Is there a gap in a chain of 4 species with biased exchange?

Each site of an infinite chain has the states |0⟩, |1⟩, |2⟩, |3⟩, and H = Σhᵢ, where hᵢ acts on 2 consecutive sites as P₁ + P₂ + P₃ + P₄ + P₅ + P₆ + (1/4)P₇, with orthogonal projectors on
P₁: 2|01⟩ − 3|10⟩
P₂: |02⟩ − 2|20⟩
P₃: |03⟩ − 3|30⟩
P₄: |12⟩ − 2|21⟩
P₅: |13⟩ − 4|31⟩
P₆: |23⟩ − 2|32⟩
P₇: the span of |11⟩, |22⟩
Bound Δ, the infimum of the positive spectrum over all finite defects and domain walls between zero-energy states.

All bounds are rounded outwards (lower ones down, upper ones up). The percentage width comes from the printed bounds, as does the percentage after “at least”, which is rounded down.

The moves conserve the counts N(1), N(2) and N(3). Up to period 3, the repeating patterns on which no term acts are 0 and 3.

Upper bounds. H maps a finite defect in such patterns only to other shapes and positions of it, and any positive level among these is at least Δ (z is the Bloch phase per step, tried at ±1). A search of hundreds of defects for low levels gave these examples:
- …000 3 000… only hops, in steps of 1. On it 10H = 10 − 3z − 3z⁻¹. At z = 1 this is 2/5.
- …000 2 000… only hops, in steps of 1. On it 5H = 5 − 2z − 2z⁻¹. At z = 1 this is 1/5.
- …000 1 000… only hops, in steps of 1. On it 13H = 13 − 6z − 6z⁻¹. At z = 1 this is 1/13.

On 3 sites, h₁+h₂ splits the strings on which it acts into connected classes. Those with the lowest nonzero levels are:
001 010 100: [[4,−6,0], [−6,13,−6], [0,−6,9]]/13, eigenvalues 0, 7/13, 19/13
002 020 200 (and 1 more with this spectrum): [[1,−2,0], [−2,5,−2], [0,−2,4]]/5, eigenvalues 0, 3/5, 7/5
011 101 110: [[29,−24,0], [−24,52,−24], [0,−24,49]]/52, characteristic polynomial 2704x³ − 6760x² + 4325x − 557, eigenvalues 0.172, 0.770, 1.56
012 021 102 120 201 210: [[33,−26,−30,0,0,0], [−26,65,0,0,−26,0], [−30,0,58,−26,0,0], [0,0,−26,65,0,−26], [0,−26,0,0,72,−30], [0,0,0,−26,−30,97]]/65, eigenvalues 0, 3/5 (×2), 7/5 (×2), 2
022 202 220 (and 3 more with this spectrum): [[9,−8,0], [−8,20,−8], [0,−8,21]]/20, characteristic polynomial 400x³ − 1000x² + 661x − 93, eigenvalues 0.192, 0.804, 1.50
111 (and 1 more with this spectrum): 1/2
113 131 311: [[21,−16,0], [−16,68,−16], [0,−16,81]]/68, characteristic polynomial 4624x³ − 11560x² + 8125x − 1317, eigenvalues 0.231, 0.902, 1.37

A short certificate, checked exactly, is M = {h₁,h₂} + ΣᵢΣ_P aᵢ(P) g(P) Pᵢ ≥ 0, where h = Σg(P) P:
projector | g | a₁, a₂ | g − Σa
P₁ | 1 | 0.55, 0.4 | 0.05
P₂ | 1 | 0.6, 0.35 | 0.05
P₃, P₄, P₅ | 1 | 0.4, 0.55 | 0.05
P₆ | 1 | 0.3, 0.65 | 0.05
P₇ | 1/4 | 0.08, 0.12 | 0.05
The anticommutators have total weight 1 at distance 1, as in H², and farther terms commute and have products ≥ 0. So the translates of M add up to at most H² − 0.05H, and Δ ≥ 0.05.

Lower bounds. Let εₘ be the least nonzero level of m consecutive terms with open ends. Terms more than 1 apart commute, so their products are ≥ 0, and ‖h‖ ≤ 1. Squaring the block and adding its translates, as Knabe did, then gives Δ ≥ (mεₘ − 1)/(m − 1), which no length below makes positive. More flexibly, a semidefinite program makes Σᵢⱼhᵢhⱼ/(m − |i − j|) − γΣhᵢ/m + Y⊗1 − 1⊗Y ≥ 0 on the block, where Y acts on the excited states of m − 1 terms, within each class of strings that they connect. Over all translates Y cancels and only distant products are missing, so H² ≥ γH and Δ ≥ γ.
m | largest matrix | εₘ ≥ | in the class of | unknowns in Y | γ | seconds
2 | 6 | 0.1717 | 011 | 8 | 0.0607 | 0.08
3 | 24 | 0.1372 | 0011 | 116 | 0.0745 | 0.2
4 | 60 | 0.1146 | 00112 | 1358 | 0.0757 | 2
5 | 180 | 0.1016 | 000112 | – | not run | 0.2

What mattered at m = 4. Each version of that inequality is limited by a worst block state (uncertified), whose products at distance 0, 1, … add up to about the best γ, in units of its energy. With Y = 0 it has 9, 27, 34, 30% of its energy on successive terms, whereas Y forces equal shares.
version | % of its energy in the leading parts of h | products by distance | γ
Y = 0 | P₇: 55, P₁: 45 | 0.587, −0.595, 0.001, 0.0001 | none
no products beyond distance 1 | P₁: 60, P₇: 39, P₄: 1, the rest: <1 | 0.7112, −0.6374 | 0.0738
full | P₁: 72, P₇: 27, P₄: 1, the rest: <1 | 0.7955, −0.7205, 0.0006, 0.0001 | 0.0757

So 0.0757 ≤ Δ ≤ 1/13, a width of 1.6% of the upper bound. The level ε₅ exceeds Δ by at least 32%.